Ising frustrated two-leg ladder, with J₁, J₂, J₃, J₄, J₅ and h

Each cell of an infinite frustrated two-leg ladder has spins a and b, each ±1. A prime marks a spin of the previous cell, and a double prime one of the cell before that. The energy is the sum over cells of w = J₁ab + J₂(aa′ + bb′) + J₃(ab′ + ba′) + J₄aba′b′ + J₅(ab″ + ba″) − h(a + b). Bound the least energy per cell, E₀, over all sequences, for (J₁, J₂, J₃, J₄, J₅, h) = (2, 2, −1, 2, −2, 3), (−3, 1, 1, −1, 1, 2) and (1, 1, 2, 1, 2, 9).

Write a cell (a, b) as U = ++, X = +−, Y = −+ or D = −−. A sequence is a walk v → v′ on 16 states, the last two cells, and w(x) is the cost of appending x. For any function u, u(v′) − u(v) telescopes, so E₀ ≥ min [w + u(v′) − u(v)] over all steps. Any cycle's mean cost is an upper bound, and the best u reaches the minimum mean cycle.

For (2, 2, −1, 2, −2, 3), no step is cheaper than appending U to UX, so E₀ ≥ 2 − 2 − 4 − 6 = −10. Howard's policy iteration chooses one step p from each state, at first the cheapest. It keeps the best cycle, reroutes the states that miss it, and solves u(v) = w − (cycle mean) + u(v′) along p. The next round takes the steps of least w + u(v′). The table gives each round's p, after rerouting, and its u.

v | w(U) | w(X) | w(Y) | w(D) | p₁ | u₁
UU | −4 | −4 | −4 | 12 | X | 5
UX | −10 | 6 | −6 | 10 | U | 0
UY | −10 | −6 | 6 | 10 | U | 0
UD | −8 | −4 | −4 | 16 | U | 6
XU | 0 | 0 | −8 | 8 | Y | 1
XX | −6 | 10 | −10 | 6 | Y | 3
XY | −6 | −2 | 2 | 6 | U | 4
XD | −4 | 0 | −8 | 12 | Y | 8
YU | 0 | −8 | 0 | 8 | X | 1
YX | −6 | 2 | −2 | 6 | U | 4
YY | −6 | −10 | 10 | 6 | X | 3
YD | −4 | −8 | 0 | 12 | X | 8
DU | 4 | −4 | −4 | 4 | X | 5
DX | −2 | 6 | −6 | 2 | Y | 7
DY | −2 | −6 | 6 | 2 | X | 7
DD | 0 | −4 | −4 | 8 | X | 12

Round 1: repeating (UYUX) gives E₀ ≤ −9. Take u = u₁. Then no excess Δ = w + u(v′) − u(v) + 9 is negative:

v | u | Δ(U) | Δ(X) | Δ(Y) | Δ(D)
UU | 5 | 5 | 0 | 0 | 22
UX | 0 | 0 | 18 | 7 | 27
UY | 0 | 0 | 7 | 18 | 27
UD | 6 | 0 | 6 | 6 | 31
XU | 1 | 13 | 8 | 0 | 22
XX | 3 | 1 | 19 | 0 | 20
XY | 4 | 0 | 7 | 10 | 19
XD | 8 | 2 | 8 | 0 | 25
YU | 1 | 13 | 0 | 8 | 22
YX | 4 | 0 | 10 | 7 | 19
YY | 3 | 1 | 0 | 19 | 20
YD | 8 | 2 | 0 | 8 | 25
DU | 5 | 13 | 0 | 0 | 14
DX | 7 | 1 | 11 | 0 | 12
DY | 7 | 1 | 0 | 11 | 12
DD | 12 | 2 | 0 | 0 | 17

Δ vanishes along UY → YU → UX → XU → UY, which repeats (UXUY), so E₀ = 2J₅ − J₄ − h = −9. No other cycle ties. A cheapest fault, …(UXUY) XUY (UXUY)…, pays 7 on UY → YX. Now vary J₃ alone. As E₀ is concave, certificates at the crossings and limits (not shown) prove the whole table.

a ground state | E₀ | range
(U) | 2J₃ − 2 | J₃ ≤ −7/2
(UXUY) | −9 | −7/2 ≤ J₃ ≤ 5/2
(UD) | −4 − 2J₃ | J₃ ≥ 5/2

For (−3, 1, 1, −1, 1, 2), no step is cheaper than appending U to DD, so E₀ ≥ −3 − 2 − 2 − 1 − 2 − 4 = −14.

v | w(U) | w(X) | w(Y) | w(D) | p₁ | u₁ | p₂ | u₂
UU | −2 | 4 | 4 | −6 | D | 0 | D | 0
UX | −4 | 2 | 2 | 0 | U | 20/3 | D | 4
UY | −4 | 2 | 2 | 0 | U | 20/3 | D | 4
UD | −10 | 4 | 4 | 2 | U | −4/3 | U | −4/3
XU | −4 | 2 | 6 | −4 | U | 10/3 | D | 2
XX | −6 | 0 | 4 | 2 | U | 14/3 | U | 10/3
XY | −6 | 0 | 4 | 2 | U | 14/3 | U | 10/3
XD | −12 | 2 | 6 | 4 | U | −10/3 | U | −10/3
YU | −4 | 6 | 2 | −4 | U | 10/3 | D | 2
YX | −6 | 4 | 0 | 2 | U | 14/3 | U | 10/3
YY | −6 | 4 | 0 | 2 | U | 14/3 | U | 10/3
YD | −12 | 6 | 2 | 4 | U | −10/3 | U | −10/3
DU | −6 | 4 | 4 | −2 | U | 4/3 | U | 4/3
DX | −8 | 2 | 2 | 4 | U | 8/3 | U | 4/3
DY | −8 | 2 | 2 | 4 | U | 8/3 | U | 4/3
DD | −14 | 4 | 4 | 6 | U | −16/3 | U | −16/3

Gaps are relative to the full range of the energy per cell, from the minimum to the maximum mean cycle, 40/3.
Round 1: repeating (DUU) gives E₀ ≤ −22/3. A worst step, UX → XD, gives E₀ ≥ −10/3 − 20/3 = −10, a gap of 20%.
Round 2: repeating (DUU) gives E₀ ≤ −22/3. Take u = u₂. Then no excess Δ = w + u(v′) − u(v) + 22/3 is negative:

v | u | Δ(U) | Δ(X) | Δ(Y) | Δ(D)
UU | 0 | 16/3 | 46/3 | 46/3 | 0
UX | 4 | 4/3 | 26/3 | 26/3 | 0
UY | 4 | 4/3 | 26/3 | 26/3 | 0
UD | −4/3 | 0 | 14 | 14 | 16/3
XU | 2 | 4/3 | 34/3 | 46/3 | 0
XX | 10/3 | 0 | 22/3 | 34/3 | 8/3
XY | 10/3 | 0 | 22/3 | 34/3 | 8/3
XD | −10/3 | 0 | 14 | 18 | 28/3
YU | 2 | 4/3 | 46/3 | 34/3 | 0
YX | 10/3 | 0 | 34/3 | 22/3 | 8/3
YY | 10/3 | 0 | 34/3 | 22/3 | 8/3
YD | −10/3 | 0 | 18 | 14 | 28/3
DU | 4/3 | 0 | 14 | 14 | 8/3
DX | 4/3 | 0 | 34/3 | 34/3 | 20/3
DY | 4/3 | 0 | 34/3 | 34/3 | 20/3
DD | −16/3 | 0 | 18 | 18 | 40/3

Δ vanishes along UD → DU → UU → UD, which repeats (UUD), so E₀ = (3J₁ − 2J₂ − 2J₃ + 3J₄ − 2J₅ − 2h)/3 = −22/3. No other cycle ties. A cheapest fault, …(UUD) UD (UUD)…, pays 8/3 on DU → UD. Now vary J₂ alone.

a ground state | E₀ | range
(U) | 2J₂ − 4 | J₂ ≤ −1
(UUD) | (−20 − 2J₂)/3 | −1 ≤ J₂ ≤ 2
(UD) | −4 − 2J₂ | J₂ ≥ 2

For (1, 1, 2, 1, 2, 9), no step is cheaper than appending U to DD, so E₀ ≥ 1 − 2 − 4 + 1 − 4 − 18 = −26.

v | w(U) | w(X) | w(Y) | w(D) | p₁ | u₁ | p₂ | u₂ | p₃ | u₃ | p₄ | u₄
UU | −6 | −2 | −2 | 10 | U | 0 | X | 8 | X | 8 | X | 8
UX | −14 | −2 | 2 | 14 | U | −12 | U | 0 | U | 0 | U | 0
UY | −14 | 2 | −2 | 14 | U | −12 | X | 8 | X | 8 | U | 4
UD | −18 | −2 | −2 | 22 | U | −20 | U | −4 | U | −4 | U | −4
XU | −10 | −6 | 2 | 14 | U | −4 | X | 4 | X | 4 | X | 4
XX | −18 | −6 | 6 | 18 | U | −16 | U | −4 | U | −4 | U | −4
XY | −18 | −2 | 2 | 18 | U | −16 | X | 4 | X | 4 | U | 0
XD | −22 | −6 | 2 | 26 | U | −24 | U | −8 | U | −8 | U | −8
YU | −10 | 2 | −6 | 14 | U | −4 | Y | 12 | U | 8 | U | 8
YX | −18 | 2 | −2 | 18 | U | −16 | U | −4 | U | −4 | U | −4
YY | −18 | 6 | −6 | 18 | U | −16 | U | 4 | U | 0 | U | 0
YD | −22 | 2 | −6 | 26 | U | −24 | U | −8 | U | −8 | U | −8
DU | −14 | −2 | −2 | 18 | U | −8 | U | 4 | U | 4 | U | 4
DX | −22 | −2 | 2 | 22 | U | −20 | U | −8 | U | −8 | U | −8
DY | −22 | 2 | −2 | 22 | U | −20 | U | 0 | U | −4 | U | −4
DD | −26 | −2 | −2 | 30 | U | −28 | U | −12 | U | −12 | U | −12

Gaps are relative to the full range, 40.
Round 1: repeating (U) gives E₀ ≤ −6. A worst step, UU → UX, gives E₀ ≥ −2 − 12 = −14, a gap of 20%.
Round 2: repeating (UX) gives E₀ ≤ −10. The worst step, YU → UU, gives E₀ ≥ −10 + 8 − 12 = −14, a gap of 10%.
Round 3: repeating (UX) gives E₀ ≤ −10. A worst step, UY → YU, gives E₀ ≥ −14 + 8 − 8 = −14, a gap of 10%.
Round 4: repeating (UX) gives E₀ ≤ −10. Take u = u₄. Then no excess Δ = w + u(v′) − u(v) + 10 is negative:

v | u | Δ(U) | Δ(X) | Δ(Y) | Δ(D)
UU | 8 | 4 | 0 | 4 | 8
UX | 0 | 0 | 4 | 12 | 16
UY | 4 | 0 | 4 | 4 | 12
UD | −4 | 0 | 4 | 8 | 24
XU | 4 | 4 | 0 | 12 | 16
XX | −4 | 0 | 4 | 20 | 24
XY | 0 | 0 | 4 | 12 | 20
XD | −8 | 0 | 4 | 16 | 32
YU | 8 | 0 | 4 | 0 | 12
YX | −4 | 0 | 12 | 12 | 24
YY | 0 | 0 | 12 | 4 | 20
YD | −8 | 0 | 12 | 8 | 32
DU | 4 | 0 | 4 | 8 | 20
DX | −8 | 0 | 12 | 20 | 32
DY | −4 | 0 | 12 | 12 | 28
DD | −12 | 0 | 12 | 16 | 40

Δ vanishes along UX → XU → UX, which repeats (UX), so E₀ = −J₄ − h = −10. The only other such cycle, (UY), shares no state with it, so there is no residual entropy. Now vary J₂ alone.

a ground state | E₀ | range
(U) | 2J₂ − 8 | J₂ ≤ −1
(UX) | −10 | −1 ≤ J₂ ≤ 5
(XY) | −2J₂ | J₂ ≥ 5